Bound states of a tree with four attractive vertices and two leads

The wires are AB, BC, CD, CE, EF of length 1; FG, GH, GI of length 2. Half-infinite leads start at A and E. A continuous ψ has the energy ∫ψ′² + Σαψ(vertex)², with α = −1 at F and I; α = −1/2 at A and B; α = 0 at E and G; α = 1 at H; α = 2 at D; α = 3 at C. Count the levels λ = −κ² below the continuum, and bound them.

Bounds on λ and κ are rounded outwards (lower ones down, upper ones up), and for the supersolution κ coth κℓ is rounded down and κ/sinh κℓ up. Percentages and factors come from the printed bounds, and are rounded up.

For given vertex values, named after the vertices, the least energy is approached with ψ linear on the wires and nearly constant on the leads:

A²/2 + 3B²/2 + 6C² + 3D² + 2E² + F²/2 + 3G²/2 + 3H²/2 − I²/2 − 2AB − 2BC − 2CD − 2CE − 2EF − FG − GH − GI
= (1/2)(A − 2B)² − (1/2)(B + 2C)² + 3(D − C/3)² + (23/3)(C − 3E/23)² + (43/23)(E − 23F/43)² − (3/86)(F + 43G/3)² + (3/2)(H − G/3)² + (17/2)(G − I/17)² − (9/17)I².

With three negative squares, there are exactly three negative levels.

Cutting every wire at its midpoint lowers all levels, and forcing ψ = 0 at a vertex's neighbours raises the lowest. Either way, each attractive vertex is left at the centre of a star, whose κ solves one equation.

vertex | cut star | pinned star
A | κ[1 + tanh(κ/2)] = 1/2, κ ≤ 0.416 | unbound: Σ1/ℓ = 1 ≥ 1/2
B | κ[2 tanh(κ/2)] = 1/2, κ ≤ 0.723 | unbound: Σ1/ℓ = 2 ≥ 1/2
F | κ[tanh(κ/2) + tanh(κ)] = 1, κ ≤ 0.888 | unbound: Σ1/ℓ = 3/2 ≥ 1
I | κ[tanh(κ)] = 1, κ ≤ 1.2 | κ[coth(2κ)] = 1, κ ≥ 0.957

So −1.44 ≤ λ₁ ≤ −0.915.

For given vertex values, the least energy plus κ²∫ψ² is a quadratic form. Its matrix Q has the diagonal α + κ×(leads) + Σκ coth κℓ and the off-diagonals −κ/sinh κℓ. At κ = 0.99, (κ coth κℓ, κ/sinh κℓ) is (1.307, 0.854) for ℓ = 1; (1.028, 0.279) for ℓ = 2. Rounded down and applied to (1, 1, 1, 1, 1, 2, 5, 1, 50), Q gives

A: 1.797×1 − 0.854×1 = 0.943
B: 2.114×1 − 0.854×(1 + 1) = 0.406
C: 6.921×1 − 0.854×(1 + 1 + 1) = 4.359
D: 3.307×1 − 0.854×1 = 2.453
E: 3.604×1 − 0.854×(1 + 2) = 1.042
F: 1.335×2 − 0.854×1 − 0.279×5 = 0.421
G: 3.084×5 − 0.279×(2 + 1 + 50) = 0.633
H: 2.028×1 − 0.279×5 = 0.633
I: 0.028×50 − 0.279×5 = 0.005

Such a positive vector with no negative row (a supersolution) makes Q positive semidefinite, so λ₁ ≥ −0.9801. In general Q has one negative pivot for each level below −κ². Take the pivots from A to I.

At κ = 0.988 they are 1.79, 1.71, 6.49, 3.19, 3.48, 1.12, 3.01, 2.00, 0.00047, and at 0.987 the negative one is I's −0.00049, so −0.9762 ≤ λ₁ ≤ −0.9741.
At κ = 0.294 they are 0.823, 0.376, 3.50, 2.75, 2.05, 0.110, −0.358, 2.18, 0.0012, and at 0.293 the negative ones are G's −0.39 and I's −0.023, so −0.08644 ≤ λ₂ ≤ −0.08584.
At κ = 0.183 they are 0.694, 0.098, −4.10, 3.25, 2.43, 0.126, −0.330, 2.25, 0.013, and at 0.182 the negative ones are C's −4.4, G's −0.38 and I's −0.030, so −0.03349 ≤ λ₃ ≤ −0.03312.

Against those upper bounds, κ² of the deepest cut stars overstates the binding energies by at most 48%, a factor of 9.2 and a factor of 16, and the supersolution, with κ set just above the numerical ground state's, overstates the first by at most 0.62%.

With R the inverse of the zero-energy form's matrix, changing one α by −1/Rᵥᵥ makes that form singular, and a level passes through zero.

vertex | α | Rᵥᵥ | the count becomes
A | −1/2 | −38/9 | 2 for α ≥ −5/19 ≈ −0.263
B | −1/2 | −14/9 | 2 for α ≥ 1/7 ≈ 0.143
C | 3 | 1/9 | 4 for α < −6
D | 2 | 28/81 | 4 for α < −25/28 ≈ −0.893
E | 0 | −92/81 | 2 for α ≥ 81/92 ≈ 0.880
F | −1 | −473/81 | 2 for α ≥ −392/473 ≈ −0.829
G | 0 | 1/9 | 4 for α < −9
H | 1 | 55/81 | 4 for α < −26/55 ≈ −0.473
I | −1 | −17/9 | 2 for α ≥ −8/17 ≈ −0.471